A Schur complement for Rydberg atoms with blockade on a graph of seven sites and twelve bonds

The bonds ⟨ij⟩ are 1–2, 1–3, 1–4, 2–3, 2–5, 2–6, 3–4, 3–5, 4–6, 4–7, 5–6, 6–7. Each atom is 0 or 1 (excited, at energy δ), and bonded atoms are never both excited. Each allowed flip has amplitude −g. Enclose the lowest eigenvalue E₀ for
  (a) g = 2; δ = −3
  (b) g = 1; δ = 4
  (c) g = 1; δ = −2 on site 7, 0 on sites 2, 3 and −4 elsewhere

Bounds, including intermediate ones, are rounded outwards (lower ones down, upper ones up). Percentages come from the rounded numbers as printed.

(a) No off-diagonal element is positive, so by Perron–Frobenius some ground state is nonnegative and has every symmetry. Up to the site permutation (1 5)(2 3)(4 6), the amplitudes (with their weights) are ψ₁ on 0000000 (1), ψ₂ on 1000000 (2), ψ₃ on 0100000 (2), ψ₄ on 0001000 (2), ψ₅ on 0000001 (1), ψ₆ on 1000100 (1), ψ₇ on 1000010 (2), ψ₈ on 1000001 (2), ψ₉ on 0101000 (2), ψ₁₀ on 0100001 (2), ψ₁₁ on 1000101 (1). The weight w counts the configurations that share an amplitude. H is symmetric for the squared norm Σ wψ², and ⟨H⟩ = Σ wψ(Hψ)/Σ wψ². On the amplitudes, H acts as
  (Hψ)₁ = −4ψ₂ − 4ψ₃ − 4ψ₄ − 2ψ₅
  (Hψ)₂ = −2ψ₁ − 3ψ₂ − 2ψ₆ − 2ψ₇ − 2ψ₈
  (Hψ)₃ = −2ψ₁ − 3ψ₃ − 2ψ₉ − 2ψ₁₀
  (Hψ)₄ = −2ψ₁ − 3ψ₄ − 2ψ₇ − 2ψ₉
  (Hψ)₅ = −2ψ₁ − 3ψ₅ − 4ψ₈ − 4ψ₁₀
  (Hψ)₆ = −4ψ₂ − 6ψ₆ − 2ψ₁₁
  (Hψ)₇ = −2ψ₂ − 2ψ₄ − 6ψ₇
  (Hψ)₈ = −2ψ₂ − 2ψ₅ − 6ψ₈ − 2ψ₁₁
  (Hψ)₉ = −2ψ₃ − 2ψ₄ − 6ψ₉
  (Hψ)₁₀ = −2ψ₃ − 2ψ₅ − 6ψ₁₀
  (Hψ)₁₁ = −2ψ₆ − 4ψ₈ − 9ψ₁₁

Single out ψ₁₁, which has the lowest diagonal entry. Call its index a, and write Hₐₖ for the coefficient of ψₖ in (Hψ)ₐ. The block Q of the other amplitudes has no positive off-diagonal element. So for any positive vector u, it exceeds the diagonal matrix of the ratios dₖ = (Qu)ₖ/uₖ by a sum of squares. Eliminating those amplitudes then proves H ≥ E, if E is below every dₖ and Σₖ HₐₖHₖₐ/(dₖ − E) ≤ Hₐₐ − E. With u = (4, 5, 2, 2, 6, 7, 3, 7, 2, 3) the ratios are −12, −57/5, −12, −12, −11, −62/7, −32/3, −64/7, −10, −34/3, and E = −12.5 passes:
  4/(−62/7 + 12.5) + 8/(−64/7 + 12.5) ≤ 3.4811 ≤ −9 + 12.5 = 3.5.

For an upper bound, ψ = (5, 7, 2, 2, 8, 12, 3, 12, 1, 3, 22) has Hψ = (−60, −85, −24, −24, −94, −144, −36, −146, −14, −38, −270) and ⟨H⟩ = (−300 − 1190 − 96 − 96 − 752 − 1728 − 216 − 3504 − 28 − 228 − 5940)/(25 + 98 + 8 + 8 + 64 + 144 + 18 + 288 + 2 + 18 + 484) ≤ −12.1676. Second-order perturbation theory, Hₐₐ − Σₖ HₐₖHₖₐ/(Hₖₖ − Hₐₐ), gives −9 − 4/3 − 8/3 = −13, provably too low.

Hence −12.5 ≤ E₀ ≤ −12.1676, a gap of 10% of the trial energy's depth below the best unsymmetrized configuration (at −9). Numerically (uncertified) E₀ ≈ −12.1718, so the lower bound has 99% of the slack.

(b) Now
  (Hψ)₁ = −2ψ₂ − 2ψ₃ − 2ψ₄ − ψ₅
  (Hψ)₂ = −ψ₁ + 4ψ₂ − ψ₆ − ψ₇ − ψ₈
  (Hψ)₃ = −ψ₁ + 4ψ₃ − ψ₉ − ψ₁₀
  (Hψ)₄ = −ψ₁ + 4ψ₄ − ψ₇ − ψ₉
  (Hψ)₅ = −ψ₁ + 4ψ₅ − 2ψ₈ − 2ψ₁₀
  (Hψ)₆ = −2ψ₂ + 8ψ₆ − ψ₁₁
  (Hψ)₇ = −ψ₂ − ψ₄ + 8ψ₇
  (Hψ)₈ = −ψ₂ − ψ₅ + 8ψ₈ − ψ₁₁
  (Hψ)₉ = −ψ₃ − ψ₄ + 8ψ₉
  (Hψ)₁₀ = −ψ₃ − ψ₅ + 8ψ₁₀
  (Hψ)₁₁ = −ψ₆ − 2ψ₈ + 12ψ₁₁

Single out ψ₁. With u = (1, …, 1) the ratios are 1, 2, 2, 0, 5, 6, 5, 6, 6, 9, and E = −2.14 passes:
  2/(1 + 2.14) + 2/(2 + 2.14) + 2/(2 + 2.14) + 1/(0 + 2.14) ≤ 2.0705 ≤ 2.14.

With u = (3, 3, 3, 3, 1, 1, 1, 1, 1, 1) the ratios are 3, 10/3, 10/3, 8/3, 1, 2, 1, 2, 2, 9, and E = −1.51 passes:
  2/(3 + 1.51) + 2/(10/3 + 1.51) + 2/(10/3 + 1.51) + 1/(8/3 + 1.51) ≤ 1.5088 ≤ 1.51.

For an upper bound, ψ = (24, 5, 5, 5, 5, 1, 1, 1, 1, 1, 0) has Hψ = (−35, −7, −6, −6, −8, −2, −2, −2, −2, −2, −3) and ⟨H⟩ = (−840 − 70 − 60 − 60 − 40 − 2 − 4 − 4 − 4 − 4)/(576 + 50 + 50 + 50 + 25 + 1 + 2 + 2 + 2 + 2) = −136/95 ≤ −1.4315. Second-order perturbation theory gives −1/2 − 1/2 − 1/2 − 1/4 = −1.75, provably too low.

Hence −1.51 ≤ E₀ ≤ −1.4315, a gap of 5.5% of the trial energy's depth below the best unsymmetrized configuration (at 0). Numerically E₀ ≈ −1.4344, so the lower bound has 96% of the slack.

(c) Now
  (Hψ)₁ = −2ψ₂ − 2ψ₃ − 2ψ₄ − ψ₅
  (Hψ)₂ = −ψ₁ − 4ψ₂ − ψ₆ − ψ₇ − ψ₈
  (Hψ)₃ = −ψ₁ − ψ₉ − ψ₁₀
  (Hψ)₄ = −ψ₁ − 4ψ₄ − ψ₇ − ψ₉
  (Hψ)₅ = −ψ₁ − 2ψ₅ − 2ψ₈ − 2ψ₁₀
  (Hψ)₆ = −2ψ₂ − 8ψ₆ − ψ₁₁
  (Hψ)₇ = −ψ₂ − ψ₄ − 8ψ₇
  (Hψ)₈ = −ψ₂ − ψ₅ − 6ψ₈ − ψ₁₁
  (Hψ)₉ = −ψ₃ − ψ₄ − 4ψ₉
  (Hψ)₁₀ = −ψ₃ − ψ₅ − 2ψ₁₀
  (Hψ)₁₁ = −ψ₆ − 2ψ₈ − 10ψ₁₁

Single out ψ₁₁. With u = (1, …, 1) the ratios are −7, −8, −3, −7, −7, −10, −10, −8, −6, −4, and E = −11.35 passes:
  1/(−10 + 11.35) + 2/(−8 + 11.35) ≤ 1.3378 ≤ −10 + 11.35 = 1.35.

With u = (2, 4, 1, 1, 3, 14, 2, 8, 1, 1) the ratios are −15/2, −21/2, −4, −9, −26/3, −60/7, −21/2, −55/8, −6, −6, and E = −10.93 passes:
  1/(−60/7 + 10.93) + 2/(−55/8 + 10.93) ≤ 0.9173 ≤ −10 + 10.93 = 0.93.

For an upper bound, ψ = (1, 3, 0, 0, 2, 12, 1, 7, 0, 0, 29) has Hψ = (−8, −33, −1, −2, −19, −131, −11, −76, 0, −2, −316) and ⟨H⟩ = (−8 − 198 − 38 − 1572 − 22 − 1064 − 9164)/(1 + 18 + 4 + 144 + 2 + 98 + 841) = −6033/554 ≤ −10.8898. Second-order perturbation theory gives −10 − 1/2 − 1/2 = −11, provably too low.

Hence −10.93 ≤ E₀ ≤ −10.8898, a gap of 4.5% of the trial energy's depth below the best unsymmetrized configuration (at −10). Numerically E₀ ≈ −10.8933, so the lower bound has 91% of the slack.